Casimir bounds for Fe₈Cr₈ as a ring of 8 with a dangling site on each vertex

Sites 1…8 are Fe³⁺ (s = 5/2); sites 9…16 are Cr³⁺ (s = 3/2). H = Σ J Sᵢ·Sⱼ over 16 bonds (model values, cm⁻¹):
J = 50 on 1–2, 1–8, 2–3, 3–4, 4–5, 5–6, 6–7, 7–8
J = −4 on 1–9, 2–10, 3–11, 4–12, 5–13, 6–14, 7–15, 8–16
Bound E₀, the lowest of its 1.1×10¹¹ energies, by splitting H into solvable pieces.

Bounds, including those in the coupled state's steps, are rounded outwards (lower ones down, upper ones up). Gaps, the slack and its shares come from the printed numbers.

If H is a sum of pieces, E₀ is at least the sum of their lowest eigenvalues. S(A) sums the spins on the sites A, so S(A)² = Σ s(s+1) + 2Σ Sᵢ·Sⱼ. Two such spins of sizes a and b, coupled to c (written a ⊗ b → c), have S(A)·S(B) = [c(c+1) − a(a+1) − b(b+1)]/2. Images are under the 16 symmetries generated by (2 8)(3 7)(4 6)(10 16)(11 15)(12 14) and (1 2 3 4 5 6 7 8)(9 10 11 12 13 14 15 16).

Minimizing each bond, E₀ ≥ −8×50×(5/2)×(5/2 + 1) − 8×4×(3/2)×(5/2) = −3620. That would need S₁·S(2,8) = −2×8.75 = −17.5, below its minimum −15.

A star is a site with some of its neighbours. A linear program shares the couplings among stars:
  25 S₁·S(2,8) ≥ −25×(5/2)×(5 + 1) = −375 [8 images]
  −4 S₁·S₉ ≥ −4×(5/2)×(3/2) = −15; likewise S₂·S₁₀, S₃·S₁₁, S₄·S₁₂, S₅·S₁₃, S₆·S₁₄, S₇·S₁₅ and S₈·S₁₆
Pairs in several pieces get their full J: 2×25 = 50 on 1–2 (and pairs equivalent by symmetry). So E₀ ≥ −8×375 − 8×15 = −3120.

Any state's mean energy bounds E₀ from above. A collinear state with 2, 4, 6, 8, 10, 12, 14, 16 down satisfies every bond and gives −8×312.5 − 8×15 = −2620. In a coupled state Sᵢ acts as gᵢS(A) (projection theorem), with g = 1 at first. Joining A to B adds the energy K times the product S(A)·S(B), where K = Σ J gᵢgⱼ over the bonds between them:
  Align S(1,3) to 5: g = 1/2.
  Align S(4,6) to 5: g = 1/2.
  Align S(9,11,15) to 9/2: g = 1/3.
  Align S(10,16) to 3: g = 1/2.
  Align S(12,14) to 3: g = 1/2.
  S(12,14) with S₁₃, 3 ⊗ 3/2 → 3/2: product (3.75 − 12 − 3.75)/2 = −6, K = 0, energy 0; g scales by (12 − 6)/3.75 = 8/5 and −3/5.
  S(9,11,15) with S(10,16), 9/2 ⊗ 3 → 3/2: product (3.75 − 24.75 − 12)/2 = −16.5, K = 0, energy 0; g scales by (24.75 − 16.5)/3.75 = 11/5 and −6/5.
  S(1,3) with S(9,10,11,15,16), 5 ⊗ 3/2 → 13/2: product (48.75 − 30 − 3.75)/2 = 7.5, K = −2×4×(1/2)×(11/15) = −44/15, energy −22; g scales by (30 + 7.5)/48.75 = 10/13 and 3/13.
  S(1,3,9,10,11,15,16) with S₂, 13/2 ⊗ 5/2 → 4: product (20 − 48.75 − 8.75)/2 = −18.75, K = 2×50×(5/13) − 4×(−9/65) = 2536/65, energy −9510/13; g scales by (48.75 − 18.75)/20 = 3/2 and −1/2.
  S(1,2,3,9,10,11,15,16) with S₇, 4 ⊗ 5/2 → 13/2: product (48.75 − 20 − 8.75)/2 = 10, K = −4×(33/130) = −66/65, energy −132/13; g scales by (20 + 10)/48.75 = 8/13 and 5/13.
  S(4,6) with S(12,13,14), 5 ⊗ 3/2 → 13/2: product (48.75 − 30 − 3.75)/2 = 7.5, K = −2×4×(1/2)×(4/5) = −3.2, energy −24; g scales by (30 + 7.5)/48.75 = 10/13 and 3/13.
  S(1,2,3,7,9,10,11,15,16) with S₈, 13/2 ⊗ 5/2 → 4: product (20 − 48.75 − 8.75)/2 = −18.75, K = 50×(60/169) + 50×(5/13) − 4×(−108/845) = 31682/845, energy < −703.00; g scales by (48.75 − 18.75)/20 = 3/2 and −1/2.
  S(4,6,12,13,14) with S₅, 13/2 ⊗ 5/2 → 4: product (20 − 48.75 − 8.75)/2 = −18.75, K = 2×50×(5/13) − 4×(−9/65) = 2536/65, energy −9510/13; g scales by (48.75 − 18.75)/20 = 3/2 and −1/2.
  S(1,2,3,7…11,15,16) with S(4,5,6,12,13,14), 4 ⊗ 4 → 0: product (0 − 20 − 20)/2 = −20, K = 50×(90/169)×(15/26) + 50×(15/26)×(15/26) > 32.0038, energy < −640.07.
So E₀ ≤ −22 − 2×9510/13 − 132/13 − 24 − 703.00 − 640.07 < −2862.3, with S = 0.

method | certified E₀ | relative gap to −2982.5
16 bonds | ≥ −3620.0 | 21%
+ 32 stars | ≥ −3120.0 | 4.6%
+ mixtures of S(A)², S(B)², S(A)·S(B) on pairs, ≤ 6 connected sites, stars or bicliques (0.2 s) | ≥ −3120.0 | 4.6%
SDP, ⟨O†O⟩ ≥ 0 for O linear in the spins (13 moments, <0.1 s) | ≥ −3683.4 | 24%
SDP, O quadratic (529 moments, 1 s) | ≥ −2992.2 | 0.33%
collinear | ≤ −2620.0 | 12%
coupled | ≤ −2862.3 | 4.0%
matrix-product state (80 multiplets kept, S = 0, 7 s) | ≤ −2982.5 | 0

Uncertified ⟨Sᵢ·Sⱼ⟩, averaged over images, in the matrix-product state (coupled state in brackets): −7.21 (−6.94) on 1–2, 3.11 (2.70) on 1–9. The last split's slack, −2982.5 + 3120 = 137.5, divides among its pieces by how far their means in that state (from unrounded correlations) exceed their minima:
piece | mean | minimum | share with images
25 S₁·S(2,8) | −360.4 | −375 | 85%
−4 S₁·S₉ | −12.45 | −15 | 15%